A particle in a dodecomino

· · A B C ·
· · D E F G
H I J K L ·

A to L are unit squares. Bound the lowest eigenvalue λ of the continuum −∇² in the lettered region, with ψ = 0 on its walls. Which shared edges matter most to the lower bound?

Bounds are rounded outwards (lower ones down, upper ones up). Gaps, losses and percentages come from the printed bounds.

Enlarging the region lowers λ, so the enclosing 6×3 box gives λ ≥ π²(1/36 + 1/9) ≥ 1.370. Rounding it into a disc of the same area 12 also lowers it (Faber–Krahn), so λ ≥ 2.4048²π/12 ≥ 1.514. Along a wall-to-wall chord of length ℓ, the kinetic energy is at least π²/ℓ² per unit probability. Summed over the axis-parallel chords through a point, 1/ℓ² is 1/25 + 1/9 = 34/225 in J, K and L; 1/16 + 1/9 = 25/144 in D, E and F; 1/9 + 1/9 = 2/9 in A, B and C; 1/25 + 1 = 26/25 in H and I; 1/16 + 1 = 17/16 in G. So λ ≥ 34π²/225 ≥ 1.491.

The inscribed 3×3 rectangle ABCDEFJKL gives λ ≤ 2π²/9 ≤ 2.194. A better trial state mixes the normalized ground states of three rectangles, each extended by zero: u₁ on ABCDEFJKL (3×3, level 2.194), u₂ on HIJKL (5×1, level 10.27) and u₃ on DEFG (4×1, level 10.49). Where they overlap, (∫uᵢuⱼ, ∫∇uᵢ·∇uⱼ) is (0.262, 0.392) for u₁u₂; (0.638, 1.10) for u₁u₃. These are rounded to the safe side, and ψ = 50u₁ + u₂ + 2u₃ has ∫ψ² ≥ 2658.8 and ∫|∇ψ|² ≤ 5796.43, so λ ≤ 2.181.

Hersch's method gives each shared edge its own number p, and adds p∫ψ² over that edge to the energy on one side and −p∫ψ² on the other, which changes nothing in total. Each square then separates into intervals with these Robin coefficients at their ends (∞ at walls), and λ is at least the lowest square's level. The table gives each interval's two coefficients and its ground state, with rounded constants and coordinates measured within the square, and adds up the exact levels, each rounded down.

square | x ends: ground state | y ends: ground state | level ≥
A | (∞, −0.64): sin(1.00x) | (−0.63, ∞): sin(1.02(1−y)) | 1.005 + 1.031 = 2.036
B | (0.64, 0.41): cos(0.977x − 0.58) | (−0.61, ∞): sin(1.04(1−y)) | 0.954 + 1.082 = 2.036
C | (−0.41, ∞): sin(1.26(1−x)) | (−0.84, ∞): sin(0.682(1−y)) | 1.575 + 0.464 = 2.039
D | (∞, −0.59): sin(1.06x) | (0.37, 0.63): cos(0.954y − 0.37) | 1.133 + 0.909 = 2.042
E | (0.59, 0.46): cos(0.980x − 0.54) | (0.58, 0.61): cos(1.04y − 0.51) | 0.961 + 1.080 = 2.041
F | (−0.46, 2.81): sin(0.763(1−x) + 0.27) | (0.83, 0.84): cos(1.21y − 0.60) | 0.582 + 1.461 = 2.043
G | (−2.81, ∞): sinh(2.79(1−x)) | (∞, ∞): sin(πy) | −7.778 + 9.869 = 2.091
H | (∞, −2.81): sinh(2.79x) | (∞, ∞): sin(πy) | −7.778 + 9.869 = 2.091
I | (2.81, −2.79): sinh(2.79x + 2.8) | (∞, ∞): sin(πy) | −7.784 + 9.869 = 2.085
J | (2.79, −0.56): sin(0.615x + 0.22) | (∞, −0.37): sin(1.29y) | 0.378 + 1.668 = 2.046
K | (0.56, 0.42): cos(0.949x − 0.53) | (∞, −0.58): sin(1.08y) | 0.901 + 1.159 = 2.060
L | (−0.42, ∞): sin(1.25(1−x)) | (∞, −0.83): sin(0.702y) | 1.551 + 0.492 = 2.043

Hence λ ≥ 2.036, set by A and B. Subdividing tightens this. Each row below uses the optimal p on its grid for the lower bound, and Rayleigh–Ritz with piecewise biquadratic functions for the upper one. Graded parts grow as 1:3:5:… from both ends.

parts per side | numbers p | functions | lower | upper | gap/upper | time
1 | 15 | 31 | 2.044 | 2.107 | 3.0% | 9 ms
2 equal | 78 | 157 | 2.058 | 2.097 | 1.9% | 20 ms
4 equal | 348 | 697 | 2.074 | 2.094 | 0.96% | 50 ms
8 equal | 1464 | 2929 | 2.0832 | 2.0918 | 0.41% | 0.2 s
8 graded | 1464 | 2929 | 2.0871 | 2.0911 | 0.19% | 0.2 s
16 graded | 6000 | 12001 | 2.0897 | 2.0909 | 0.057% | 0.9 s

The certificate's 2.036 closes 90% of the gap between Faber–Krahn's 1.514 and the upper bound 2.0909.

The undivided squares give 2.044 with optimal p. Here one edge at a time is held at p = 0, a plain Neumann cut, and the others are re-optimized.

edge | size of its best p | λ ≥ | loss
F–G | 2.82 | 1.793 | 0.251
B–E | 0.61 | 1.897 | 0.147
E–K | 0.59 | 1.904 | 0.140
D–E | 0.59 | 1.906 | 0.138
C–F or F–L | 0.83 | 1.938 | 0.106
E–F | 0.46 | 1.943 | 0.101
I–J | 2.80 | 1.982 | 0.062
A–B | 0.65 | 2.004 | 0.040
A–D | 0.62 | 2.008 | 0.036
J–K | 0.56 | 2.011 | 0.033
K–L or B–C | 0.42 | 2.023 | 0.021
D–J | 0.37 | 2.025 | 0.019
H–I | 2.82 | 2.044 | <0.001